A ground-state bootstrap for a spin-½ chain with XXX, XYY, XZ and X terms

Each site n ∈ ℤ has a spin ½, with Pauli matrices Xₙ, Yₙ, Zₙ, and

H = Σₙ [−XₙXₙ₊₁Xₙ₊₂ + 0.5 XₙYₙ₊₁Yₙ₊₂ + 1.5 XₙZₙ₊₁ − Xₙ].

Without a trial state, bound ⟨XₙXₙ₊₁Xₙ₊₂⟩ and the energy per site, e, in every translation-invariant ground state.

Bounds are rounded outwards (lower ones down, upper ones up). Widths and percentages come from the printed bounds.

A ground state is stationary and no local operator A can lower its energy, so ⟨[H, A]⟩ = 0 and ⟨A†[H, A]⟩ ≥ 0. Here

[H, Xₙ] = 2i(1.5Xₙ₋₁Yₙ − 0.5Xₙ₋₂Yₙ₋₁Zₙ − 0.5Xₙ₋₁ZₙYₙ₊₁),
[H, Yₙ] = 2i(−Zₙ − 1.5Xₙ₋₁Xₙ + 1.5ZₙZₙ₊₁ − Xₙ₋₂Xₙ₋₁Zₙ − Xₙ₋₁ZₙXₙ₊₁ − ZₙXₙ₊₁Xₙ₊₂ + 0.5ZₙYₙ₊₁Yₙ₊₂),
[H, Zₙ] = 2i(Yₙ − 1.5YₙZₙ₊₁ + Xₙ₋₂Xₙ₋₁Yₙ + 0.5Xₙ₋₂Yₙ₋₁Xₙ + 0.5Xₙ₋₁XₙYₙ₊₁ + Xₙ₋₁YₙXₙ₊₁ + YₙXₙ₊₁Xₙ₊₂ − 0.5YₙYₙ₊₁Yₙ₊₂).

A semidefinite program over locally translation-invariant density matrices on four spins gives only ⟨XₙXₙ₊₁Xₙ₊₂⟩ ≥ −1. Each line adds one equation, or the real part of one inequality, rescaled and with its strings translated to the origin. It was picked for its gain and brevity, from up to 12 violated ones tried at that step. Its value at the previous optimum and the program's new bound follow. Any last steps that gained almost nothing are left out.
- A = Y₁X₂ + 2iZ₁X₂: ⟨10X₁ − 16X₁X₂ − 3X₁Z₂ − 8X₁X₃ + 30X₁X₂X₃ − 5X₁Y₂Y₃⟩ ≥ 8 (was −30.00), and now ⟨XₙXₙ₊₁Xₙ₊₂⟩ ≥ −0.135.
- A = X₁Y₂: ⟨3X₁ + 3X₁Z₂ + 2Z₁X₂ + 2X₁Z₃ − 3X₁Y₂Y₃ − 3X₁Z₂Z₃ + X₁Y₂Z₃Y₄ + 2X₁Z₂X₃X₄ − X₁Z₂Y₃Y₄⟩ = 0 (was 3.78), and now ⟨XₙXₙ₊₁Xₙ₊₂⟩ ≥ −0.059.
- A = Y₁X₂: ⟨2X₁Z₂ + 2Z₁X₂ + X₁Z₃ + 2Z₁X₃ + 3X₁X₂X₃ + 2X₁X₂Z₃X₄⟩ = 0 (was −1.06), and now ⟨XₙXₙ₊₁Xₙ₊₂⟩ ≥ −0.052.
- A = 2X₂ − iX₁Y₂: ⟨2X₁ − 21X₁Z₂ + 6X₁X₂X₃ − 11X₁Y₂Y₃ − 4X₁Z₂X₃⟩ ≥ 12 (was 5.34), and now ⟨XₙXₙ₊₁Xₙ₊₂⟩ ≥ −0.040.

Starting afresh from ⟨XₙXₙ₊₁Xₙ₊₂⟩ ≤ 1:
- A = Y₁X₂: ⟨2X₁Z₂ + 2Z₁X₂ + X₁Z₃ + 2Z₁X₃ + 3X₁X₂X₃ + 2X₁X₂Z₃X₄⟩ = 0 (was 3.00), and now ⟨XₙXₙ₊₁Xₙ₊₂⟩ ≤ 0.864.
- A = Y₁Z₂: ⟨3Z₁ + 2Y₁Y₂ − 2Z₁Z₂ + X₁X₃ − 3X₁X₂Z₃ − 3Y₁Y₂Z₃ − 2X₁X₂Z₃Z₄ + 2Y₁Y₂X₃X₄ − Y₁Y₂Y₃Y₄⟩ = 0 (was 0.79), and now ⟨XₙXₙ₊₁Xₙ₊₂⟩ ≤ 0.858.

Starting afresh from e ≤ 2.264:
- A = Y₁Z₂ + 2iZ₁Z₂: ⟨20X₁ + 12Z₁ − 16X₁X₂ − 33X₁Z₂ + 20X₁X₂X₃ + 12X₁X₂Z₃ − 10X₁Y₂Y₃ − 8X₁X₂X₃X₄ + 4X₁X₂Y₃Y₄⟩ ≥ 8 (was −74.29), and now e ≤ 0.400.
- A = X₂ − 2iX₁Y₂: ⟨8X₁ − 39X₁Z₂ + 24X₁X₂X₃ − 14X₁Y₂Y₃ − 4X₁Z₂X₃⟩ ≥ 12 (was −15.17), and now e ≤ −0.014.
- A = Y₁ − Y₁X₂ − 2iZ₁X₂: ⟨36X₁ − 24X₁X₂ − 9X₁Z₂ − 12X₁X₃ + 36X₁X₂X₃ − 6X₁Y₂Y₃ + 6X₁Z₂X₃ + 8X₁X₂X₄ − 4X₁X₂X₃X₄⟩ ≥ 8 (was −41.49), and now e ≤ −0.102.

The state may be averaged over complex conjugation and over the Pauli strings that commute with H, which settles many equations. With the remaining ones that fit the window (for single strings A within it), and the inequalities of all A on k adjacent spins, the bounds are as follows. Widths are those of e, relative to the estimate |e| ≈ 2.26229 from the trial state below.

spins | k | equations | ⟨XₙXₙ₊₁Xₙ₊₂⟩ | e | width / |e| | time
3 | 1 | 1 | −0.476 to 1 | −2.310 to 0.001 | 102% | 0.06 s
4 | 2 | 5 | 0.080 to 0.857 | −2.264 to −0.776 | 66% | 0.1 s
5 | 3 | 22 | 0.836 to 0.853 | −2.26296 to −2.222 | 1.8% | 2 s
6 | 3 | 92 | 0.8465 to 0.8523 | −2.2624 to −2.247 | 0.68% | 38 s

A matrix-product state of bond dimension 16 has ⟨XₙXₙ₊₁Xₙ₊₂⟩ = 0.8522 and proves e ≤ −2.26229. On five spins:

conditions | ⟨XₙXₙ₊₁Xₙ₊₂⟩
equations only | −0.853 to 0.853
equations, k = 1 | −0.230 to 0.853
equations, k = 2 | 0.109 to 0.853
equations, k = 3 | 0.836 to 0.853
e ≤ −2.26229 only | 0.837 to 0.867
equations, k = 3, e ≤ −2.26229 | 0.85149 to 0.85237

The interval from commutators, of width 0.017, is 1.8 times narrower than the one from the trial energy, of width 0.030. On five spins positivity alone gives e ≥ −2.26296, and commutators add nothing to these digits. Without a trial state, the best bounds are 0.8465 ≤ ⟨XₙXₙ₊₁Xₙ₊₂⟩ ≤ 0.8523 and −2.2624 ≤ e ≤ −2.247. They come from the first table's row for six spins. The programs' certificates are not printed.